A moment hierarchy for spins 2 on a disdyakis dodecahedron

All 26 sites have spin s = 2. H = Σ J Sᵢ·Sⱼ over 72 bonds:
J = 1 on the path 1–2–…–26, 1–4, 1–6, 1–8, 2–4, 2–8, 2–9, 2–18, 3–17, 3–18, 4–6, 4–15, 4–16, 4–17, 5–14, 5–15, 6–8, 6–14, 7–12, 7–14, 8–10, 8–11, 8–12, 9–18, 10–18, 10–21, 10–22, 11–22, 12–14, 12–22, 13–22, 13–25, 14–25, 14–26, 15–24, 15–26, 16–24, 17–19, 17–24, 18–20, 18–21, 19–24, 20–22, 20–23, 20–24, 22–25, 23–25, 24–26
It has 1.5×10¹⁸ states and 48 site symmetries. Enclose its ground-state energy E₀.

Bounds are rounded outwards (lower ones down, upper ones up). Gaps and percentages come from the printed bounds.

Luttinger–Tisza. As a matrix, J + diag(μ) ⪰ 0 for μ = 2 on {1,3,5,7,9,11,13,16,19,21,23,26}, 3 on {2,6,10,12,15,17,20,25} and 4 on {4,8,14,18,22,24}. Then H + ½Σ μSᵢ² is a sum of squares, and E₀ ≥ −½Σ μ s(s+1) = −½(12×2×6 + 8×3×6 + 6×4×6) ≥ −216.00. With s² instead, unentangled states have ⟨H⟩ ≥ −144.00.

Or split H into solvable pieces and their symmetry images, and add up the minima. S(A) sums the spins on the sites A:
  0.25 S(1,2,4)² ≥ 0 [48 images]
Pairs in several pieces get their full J: 2×0.5 = 1 on 1–2, 1–4, 2–4 (and pairs equivalent by symmetry). Subtract the squares' s(s+1) terms, 36×6 = 216. So E₀ ≥ −216.

Matrix-product states of spin 10 keeping 10, 30, 100 and 300 multiplets (200 s) certify E₀ ≤ −148.19, −156.20, −159.52 and −160.68. From below, minimize ⟨H⟩ over moments that obey ⟨O†O⟩ ≥ 0 for O in a growing span of operators, and two commutator conditions that any ground state meets. Quadratics are Sᵢ·Sⱼ, Sᵢ×Sⱼ and the symmetric traceless tensors SᵢᵃSⱼᵇ (also with i = j). Gaps are relative to the best trial energy, −160.68:
  the identity and the 26 spins, which is Luttinger–Tisza with the best μ (17 moments, <0.1 s): E₀ ≥ −216.00, gap 34%
  + quadratics on the 72 bonds (262 moments, 0.5 s): E₀ ≥ −169.89, gap 5.7%
  + quadratics on 216 pairs within distance 2 (1159 moments, 7 s): E₀ ≥ −164.43, gap 2.3%
  + quadratics on all 325 pairs (1333 moments, 11 s): E₀ ≥ −163.93, gap 2.0%
  + ⟨[H, Sᵢ·Sⱼ×Sₖ]⟩ = 0 (1333 moments, 12 s): E₀ ≥ −163.89, gap 2.0%
  + ⟨[O†, [H, O]]⟩ ≥ 0 (1333 moments, 32 s): E₀ ≥ −163.62, gap 1.8%
So −6.294 ≤ E₀/26 ≤ −6.180. Entanglement gains at least −144 + 160.68 = 16.68, and the enclosure's width, 2.94, is 18% of that.

The quadratics gain 52.07 in reaching −163.93. That bound falls to −169.96 (12% of the gain lost) without Sᵢ·Sⱼ, falls to −202.07 (73% of the gain lost) without Sᵢ×Sⱼ and barely changes without the tensors.

Uncertified mean ⟨Sᵢ·Sⱼ⟩ in the last relaxation (trial state in brackets), for 210 of the 325 pairs:
  distance 1: −2.59 (−2.42) on 24 pairs like 1–2, −2.23 (−2.19) on 24 pairs like 1–4, −2.00 (−2.09) on 24 pairs like 2–4
  distance 2: 3.76 (3.79) on 24 pairs like 1–3, −1.85 (−1.84) on 48 pairs like 1–10, 3.59 (3.66) on 12 pairs like 1–11, −1.71 (−1.78) on 24 pairs like 1–14
  distance 3: 3.48 (3.57) on 24 pairs like 1–13
  distance 4: 3.47 (3.54) on 6 pairs like 1–23
The pieces' gap of 34% arises as the trial state's unrounded correlations give 0.25 S(1,2,4)² ≈ 1.2 against 0.

With ⟨H⟩ at most the trial energy, quadratics and commutators certify that in any ground state ⟨Sᵢ·Sⱼ⟩, averaged over the 24 pairs like 2–4, is in [−2.88, −0.88], out of [−6, 4]. Likewise 40.4 ≤ S(S+1) ≤ 193, so the total spin is between 6 and 13.